Rydberg blockade on a line of 25, at detuning Δ = 0

25 atoms are numbered along a line, and first and second neighbours are blockaded. No such pair may be doubly excited. In units of half the Rabi frequency, H = −Σ σˣᵢ − Δk on the allowed configurations, where k counts excited atoms and Δ = 0. Bound the lowest energy E₀.

Bounds, including those on Hψ/ψ, ⟨k⟩ and the cliques' levels, are rounded outwards (lower ones down, upper ones up). Widths come from the printed bounds.

Keeping the blockade only inside the cliques {1,2,3}, {4,5,6}, {7,8,9}, {10,11,12}, {13,14,15}, {16,17,18}, {19,20,21}, {22,23,24}, {25} enlarges the space, which can only lower the energy. Each clique is then a superatom whose drive grows as √size, with lowest level −√3 > −1.733 and −√1 = −1, so E₀ ≥ −8×1.733 − 1 = −14.864.

Off-diagonal elements are ≤ 0, so E₀ ≥ min Hψ/ψ for any ψ > 0 (Barta). The N(k) configurations with k excitations leave at most F(k) atoms free to be excited. Take ψ = 0.6ᵏ. Then Hψ/ψ (last column) is lowest for an excited set that leaves the most free:
k | N | such a set | its free atoms | F | −k/0.6 − 0.6F ≥
0 | 1 | {} | {1…25} | 25 | −15
1 | 25 | {1} | {4…25} | 22 | −14.87
2 | 253 | {1,4} | {7…25} | 19 | −14.74
3 | 1330 | {1,4,7} | {10…25} | 16 | −14.6
4 | 3876 | {1,4,7,10} | {13…25} | 13 | −14.47
5 | 6188 | {1,4,7,10,13} | {16…25} | 10 | −14.34
6 | 5005 | {1,4,7,10,13,16} | {19…25} | 7 | −14.2
7 | 1716 | {1,4,7,10,13,16,19} | {22,23,24,25} | 4 | −14.07
8 | 165 | {1,4,7,10,13,16,19,22} | {25} | 1 | −13.94
9 | 1 | {1,4,7,10,13,16,19,22,25} | {} | 0 | −15
So this ψ gives E₀ ≥ −15.00. From above, ψ = 0.5ᵏ weights the rows by N×0.25ᵏ, mostly k = 0 (1.5%), k = 1 (9.4%), k = 2 (23.8%), k = 3 (31.3%), k = 4 (22.8%), k = 5 (9.1%) and k = 6 (1.8%). The unrounded weights give ⟨k⟩ ≥ 3.000, so E₀ ≤ −(2/0.5)⟨k⟩ ≤ −12.00.

Now let ψ be any function of k. Barta gives E₀ ≥ −14.44 if every ratio r(k) = ψ(k+1)/ψ(k) has F(k)r(k) ≤ 14.44 − k/r(k−1). Rounding each down:
  r(0) = 14.44/25 → 0.5776
  r(1) = (14.44 − 1/0.5776)/22 → 0.5776
  r(2) = (14.44 − 2/0.5776)/19 → 0.5777
  r(3) = (14.44 − 3/0.5777)/16 → 0.5779
  r(4) = (14.44 − 4/0.5779)/13 → 0.5783
  r(5) = (14.44 − 5/0.5783)/10 → 0.5793
  r(6) = (14.44 − 6/0.5793)/7 → 0.5832
  r(7) = (14.44 − 7/0.5832)/4 → 0.6093
  r(8) = (14.44 − 8/0.6093)/1 → 1.3101
and finally 14.44 − 9/1.3101 ≈ 7.6 ≥ 0. This is a tridiagonal eigenproblem with squared off-diagonals (k+1)F(k) = 25, 44, 57, 64, 65, 60, 49, 32, 9. Rayleigh's upper bound replaces F(k) by its mean (k+1)N(k+1)/N(k), giving 25, 2²×253/25 ≈ 40.5, 3²×1330/253 ≈ 47.3, 4²×3876/1330 ≈ 46.6, 5²×6188/3876 ≈ 39.9, 6²×5005/6188 ≈ 29.1, 7²×1716/5005 ≈ 16.8, 8²×165/1716 ≈ 6.15, 9²×1/165 ≈ 0.491.

Or each excited atom brings its own factor:
atoms | neighbours | factor | true occupation ≈
1, 25 | 1: {2,3} | 0.62 | 0.27
2, 24 | 2: {1,3,4} | 0.55 | 0.13
3, 23 | 3: {1,2,4,5} | 0.55 | 0.07
4, 22 | 4: {2,3,5,6} | 0.62 | 0.14
5, 21 | 5: {3,4,6,7} | 0.55 | 0.13
6, 20 | 6: {4,5,7,8} | 0.55 | 0.11
7, 19 | 7: {5,6,8,9} | 0.62 | 0.12
8, 18 | 8: {6,7,9,10} | 0.55 | 0.13
9, 17 | 9: {7,8,10,11} | 0.55 | 0.12
10, 16 | 10: {8,9,11,12} | 0.62 | 0.12
11, 15 | 11: {9,10,12,13} | 0.55 | 0.12
12, 14 | 12: {10,11,13,14} | 0.55 | 0.12
13 | 13: {11,12,14,15} | 0.62 | 0.12
Of the 18,560 configurations, none is worse than the first of these three:
  {2,5,8,11,14,17,20,23} excited, none free: −8/0.55 ≥ −14.546
  {2,5,8,11,14,17,20,24} excited, none free: −8/0.55 ≥ −14.546
  {2,5,8,11,14,17,21,24} excited, none free: −8/0.55 ≥ −14.546
So E₀ ≥ −14.546, against −15.00 with one factor.

Barta's and Rayleigh's bounds, each optimized separately, with parameters counted after symmetry and widths relative to the 12.1424 that driving provably gains:
  ψ(k), from the two tridiagonal eigenvalues (9 parameters): [−14.4341, −12.0140], 20%
  a factor per excited atom (13 parameters, 0.1 s): [−14.4569, −12.0837], 20%
  × a function of k (21 parameters, 0.2 s): [−13.9417, −12.0905], 15%
  × a factor per free atom (33 parameters, 0.8 s): [−12.3265, −12.1391], 1.5%
  × pair factors at distance 2 in the blockade graph (43 parameters, 2 s): [−12.2411, −12.1399], 0.83%
  eigenvector (all 18,560 configurations): [−12.1425, −12.1424]

Eigenvectors also give E₀ ≥ −11.3667 at Δ = −0.25 and −12.9893 at 0.25. By concavity in Δ, the ground state's ⟨k⟩ lies between 4(12.1424 − 11.3667) = 3.1028 and 4(12.9893 − 12.1424) = 3.3876.